Energy bounds for the spin-1 XX chain with Thue–Morse bonds

An infinite chain has spins Sₙ of length 1 (ħ = 1). A bond of type A adds SˣₙSˣₙ₊₁ + SʸₙSʸₙ₊₁ to H, and one of type B adds 0.5 (SˣₙSˣₙ₊₁ + SʸₙSʸₙ₊₁). The letters are those of the infinite word that A → AB, B → BA generates. Bound the ground-state energy per site, e.

Bounds are rounded outwards (lower ones down, upper ones up). Gaps come from the printed bounds.

The word begins ABBABAABBAABABBABAABABBA. The letter counts transform by [[1, 1], [1, 1]], with leading eigenvalue 2, so A and B have frequencies 1/2 and 1/2. Counting longer words in the substituted ones gives theirs likewise. Share each term equally among the windows of three spins that hold it. H is the sum of the windows' operators, so e is at least the mean of their lowest levels.

bonds | frequency | operator | lowest level
AA | 1/6 | 0.5 (Sˣ₁Sˣ₂ + Sʸ₁Sʸ₂) + 0.5 (Sˣ₂Sˣ₃ + Sʸ₂Sʸ₃) | −√6/2 ≈ −1.2247
AB | 1/3 | 0.5 (Sˣ₁Sˣ₂ + Sʸ₁Sʸ₂) + 0.25 (Sˣ₂Sˣ₃ + Sʸ₂Sʸ₃) | −0.9248
BA | 1/3 | 0.25 (Sˣ₁Sˣ₂ + Sʸ₁Sʸ₂) + 0.5 (Sˣ₂Sˣ₃ + Sʸ₂Sʸ₃) | −0.9248
BB | 1/6 | 0.25 (Sˣ₁Sˣ₂ + Sʸ₁Sʸ₂) + 0.25 (Sˣ₂Sˣ₃ + Sʸ₂Sʸ₃) | −√6/4 ≈ −0.6124

So e ≥ −0.9228.

On four spins equal shares give −0.9005. Shares may depend on the word, if they still add up along the chain. These optimized and rounded ones do better:

bonds | frequency | operator | lowest level
AAB | 1/6 | 0.3 (Sˣ₁Sˣ₂ + Sʸ₁Sʸ₂) + 0.6 (Sˣ₂Sˣ₃ + Sʸ₂Sʸ₃) + 0.2 (Sˣ₃Sˣ₄ + Sʸ₃Sʸ₄) | −1.2959
ABA | 1/6 | 0.1 (Sˣ₁Sˣ₂ + Sʸ₁Sʸ₂) + 0.1 (Sˣ₂Sˣ₃ + Sʸ₂Sʸ₃) + 0.1 (Sˣ₃Sˣ₄ + Sʸ₃Sʸ₄) | −0.3575
ABB | 1/6 | 0.1 (Sˣ₁Sˣ₂ + Sʸ₁Sʸ₂) + 0.2 (Sˣ₂Sˣ₃ + Sʸ₂Sʸ₃) + 0.1 (Sˣ₃Sˣ₄ + Sʸ₃Sʸ₄) | −0.4706
BAA | 1/6 | 0.2 (Sˣ₁Sˣ₂ + Sʸ₁Sʸ₂) + 0.6 (Sˣ₂Sˣ₃ + Sʸ₂Sʸ₃) + 0.3 (Sˣ₃Sˣ₄ + Sʸ₃Sʸ₄) | −1.2959
BAB | 1/6 | 0.2 (Sˣ₁Sˣ₂ + Sʸ₁Sʸ₂) + 0.8 (Sˣ₂Sˣ₃ + Sʸ₂Sʸ₃) + 0.2 (Sˣ₃Sˣ₄ + Sʸ₃Sʸ₄) | −1.4308
BBA | 1/6 | 0.1 (Sˣ₁Sˣ₂ + Sʸ₁Sʸ₂) + 0.2 (Sˣ₂Sˣ₃ + Sʸ₂Sʸ₃) + 0.1 (Sˣ₃Sˣ₄ + Sʸ₃Sʸ₄) | −0.4706

So e ≥ −0.8869.

On five spins equal shares give −0.8849. These optimized and rounded ones do better:

bonds | frequency | operator | lowest level
AABA | 1/12 | 0.1 (Sˣ₁Sˣ₂ + Sʸ₁Sʸ₂) + 0.2 (Sˣ₂Sˣ₃ + Sʸ₂Sʸ₃) + 0.2 (Sˣ₃Sˣ₄ + Sʸ₃Sʸ₄) + 0.1 (Sˣ₄Sˣ₅ + Sʸ₄Sʸ₅) | −0.6930
AABB | 1/12 | 0.1 (Sˣ₁Sˣ₂ + Sʸ₁Sʸ₂) + 0.3 (Sˣ₂Sˣ₃ + Sʸ₂Sʸ₃) + 0.3 (Sˣ₃Sˣ₄ + Sʸ₃Sʸ₄) + 0.1 (Sˣ₄Sˣ₅ + Sʸ₄Sʸ₅) | −0.9233
ABAA | 1/12 | 0.1 (Sˣ₁Sˣ₂ + Sʸ₁Sʸ₂) + 0.1 (Sˣ₂Sˣ₃ + Sʸ₂Sʸ₃) + 0.2 (Sˣ₃Sˣ₄ + Sʸ₃Sʸ₄) + 0.1 (Sˣ₄Sˣ₅ + Sʸ₄Sʸ₅) | −0.5837
ABAB | 1/12 | 0.1 (Sˣ₁Sˣ₂ + Sʸ₁Sʸ₂) + 0.1 (Sˣ₂Sˣ₃ + Sʸ₂Sʸ₃) + 0.4 (Sˣ₃Sˣ₄ + Sʸ₃Sʸ₄) + 0.1 (Sˣ₄Sˣ₅ + Sʸ₄Sʸ₅) | −0.8313
ABBA | 1/6 | 0 | 0
BAAB | 1/6 | 0.1 (Sˣ₁Sˣ₂ + Sʸ₁Sʸ₂) + 0.6 (Sˣ₂Sˣ₃ + Sʸ₂Sʸ₃) + 0.6 (Sˣ₃Sˣ₄ + Sʸ₃Sʸ₄) + 0.1 (Sˣ₄Sˣ₅ + Sʸ₄Sʸ₅) | −1.6260
BABA | 1/12 | 0.1 (Sˣ₁Sˣ₂ + Sʸ₁Sʸ₂) + 0.4 (Sˣ₂Sˣ₃ + Sʸ₂Sʸ₃) + 0.2 (Sˣ₃Sˣ₄ + Sʸ₃Sʸ₄) + 0.1 (Sˣ₄Sˣ₅ + Sʸ₄Sʸ₅) | −0.9311
BABB | 1/12 | 0.1 (Sˣ₁Sˣ₂ + Sʸ₁Sʸ₂) + 0.5 (Sˣ₂Sˣ₃ + Sʸ₂Sʸ₃) + 0.3 (Sˣ₃Sˣ₄ + Sʸ₃Sʸ₄) + 0.1 (Sˣ₄Sˣ₅ + Sʸ₄Sʸ₅) | −1.1618
BBAA | 1/12 | 0.1 (Sˣ₁Sˣ₂ + Sʸ₁Sʸ₂) + 0.3 (Sˣ₂Sˣ₃ + Sʸ₂Sʸ₃) + 0.3 (Sˣ₃Sˣ₄ + Sʸ₃Sʸ₄) + 0.1 (Sˣ₄Sˣ₅ + Sʸ₄Sʸ₅) | −0.9233
BBAB | 1/12 | 0.1 (Sˣ₁Sˣ₂ + Sʸ₁Sʸ₂) + 0.3 (Sˣ₂Sˣ₃ + Sʸ₂Sʸ₃) + 0.5 (Sˣ₃Sˣ₄ + Sʸ₃Sʸ₄) + 0.1 (Sˣ₄Sˣ₅ + Sʸ₄Sʸ₅) | −1.1618

So e ≥ −0.8718.

From above, cut the chain into blocks in symmetrized ground states, so that cut bonds average to zero. For example, open blocks have ground energies −1.414 for A, −0.707 for B, −2.956 for AAB, −3.086 for ABA, −2.428 for ABB and −2.353 for BAB. Optimized cuts give e ≤ −0.530 for blocks of up to 2 spins, −0.722 for 4, −0.771 for 6, −0.788 for 8 and −0.802 for 10. With up to six, the main blocks are BABAA (50% of the spins), ABBAA (25%) and BAABA (12%). After 10 substitutions A and B become blocks of 1024 and 1024 spins that tile the chain with the frequencies of A and B. On them, matrix-product states of bond dimension 16 have energies of at most −864.24 and −864.77, so the mean energy over the mean length gives e ≤ −0.844.

In the optimized lower bounds below, each window may pass to the next any operator on their common spins, which can beat the shares printed above. A gap is the distance to −0.844, as a fraction of |e| ≈ 0.844.

spins | words | equal shares | gap | optimized | gap | time
3 | 4 | −0.9228 | 9.3% | −0.914 | 8.3% | 0.2 s
4 | 6 | −0.9005 | 6.7% | −0.884 | 4.7% | 0.6 s
5 | 10 | −0.8849 | 4.8% | −0.868 | 2.8% | 11 s

Hence −0.868 ≤ e ≤ −0.844. The lower bound comes from the optimized windows of five spins in this table, by a separate certificate that is not printed.